A screened interlayer exciton in a magnetic field

For layers 0.5 apart with screening length r₀ = 3, the attraction is modelled as v = ∫₀^∞ e^(−t) dt/√(r² + 0.25 + 9t²). In excitonic units the relative motion in the continuum plane has H = −½∇² + V, with V = −v + 0.00125r² for equal masses and zero pseudomomentum in a field B = 0.1. Enclose E, the third level with angular momentum m = 0.

Bounds are rounded outwards (lower ones down, upper ones up), and coefficients so as to lower each tangent and raise the parabola. Gaps and percentages come from the printed numbers.

Near 0, v ≈ 0.6846, and far out v ≈ 1/r − 9.125/r³. Since V ≥ −1/r, the Coulomb level with two nodes, n = 5/2, gives E ≥ −1²/(2·2.5²) = −2/25. V is convex in 1/r, so it lies above its tangent at r = 5.5, 0.0844 − 1.122/r. Hence E ≥ 0.0844 − 1.122²/(2·2.5²) ≥ −0.0164. V is concave in r², so it lies below the parabola −0.1492 + 0.001818r² that touches at r = 9. Its frequency is ω = √0.003636, so E ≤ −0.1492 + 5ω ≤ 0.1523.

Some values, each from the unrounded v:
r | r·v | V | tangent | parabola
0.2 | 0.133 | −0.663 | −5.53 | −0.149
0.8 | 0.407 | −0.509 | −1.32 | −0.148
2 | 0.649 | −0.320 | −0.477 | −0.142
4 | 0.808 | −0.182 | −0.196 | −0.120
6 | 0.879 | −0.101 | −0.103 | −0.0838
8 | 0.917 | −0.0346 | −0.0559 | −0.0328
10 | 0.939 | 0.0311 | −0.0278 | 0.0326
20 | 0.980 | 0.451 | 0.0283 | 0.578
40 | 0.995 | 1.98 | 0.0564 | 2.76

Temple's E ≥ ⟨H⟩ − variance/(ρ − ⟨H⟩) needs a floor ρ under all but three levels of m = 0. The tangent at r = 7, with n = 7/2, gives 0.1651 − 1.628²/(2·3.5²) ≥ 0.0569, which is below E. Counting nodes in a staircase below V gives ρ = 0.214.

Lehmann's and Ritz's bounds from (1 + αr)exp(−αr), with a geometric sequence of α chosen afresh in each row. The moments (uncertified) are Ritz's, and the variance is that of the mixture with the highest Temple bound. Gaps are relative to the last ⟨v⟩.
functions | first α | ratio | ⟨r⟩ | ⟨v⟩ | variance | lower | upper | gap/⟨v⟩ | seconds, given the α
3 | 0.39 | 1.2 | 10.1 | 0.135 | 0.010 | 0.01 | 0.14 | 0.88 | 0.1
4 | 0.5 | 1.2 | 8.59 | 0.148 | 0.0028 | 0.085 | 0.112 | 0.18 | 0.05
5 | 0.5 | 1.2 | 8.63 | 0.147 | 0.0019 | 0.093 | 0.112 | 0.13 | 0.06
7 | 0.6 | 1.2 | 8.29 | 0.147 | 4.2e-4 | 0.1008 | 0.1045 | 0.025 | 0.08
10 | 0.4 | 1.2 | 8.17 | 0.148 | 2.4e-5 | 0.10256 | 0.10275 | 0.0013 | 0.1
14 | 0.3 | 1.2 | 8.17 | 0.148 | 8.6e-6 | 0.102657 | 0.102724 | 4.5e-4 | 0.1
19 | 0.2 | 1.2 | 8.17 | 0.148 | 4.7e-7 | 0.1027141 | 0.1027177 | 2.4e-5 | 0.3

So 0.1027141 ≤ E ≤ 0.1027177. Half of the variance comes from r < 10 with three functions, and from r < 11 with 19. Relative to ⟨v⟩, the earlier lower bounds fall short of the best upper one by 123% (Coulomb) and 80% (tangent).

Some low levels:
m, level | tangent | parabola | lower | upper
0, 1 | −0.3419 | −0.1965 | −0.25856 | −0.25855
1, 1 | −0.1164 | −0.0604 | −0.08946 | −0.08944
0, 2 | −0.1164 | 0.0225 | −0.03013 | −0.03012
2, 1 | −0.0164 | 0.0225 | 0.00655 | 0.00657
1, 2 | −0.0164 | 0.0905 | 0.05191 | 0.05192
0, 3 | −0.0164 | 0.1523 | 0.10271 | 0.10272
So 2p lies at least 0.0593 below 2s.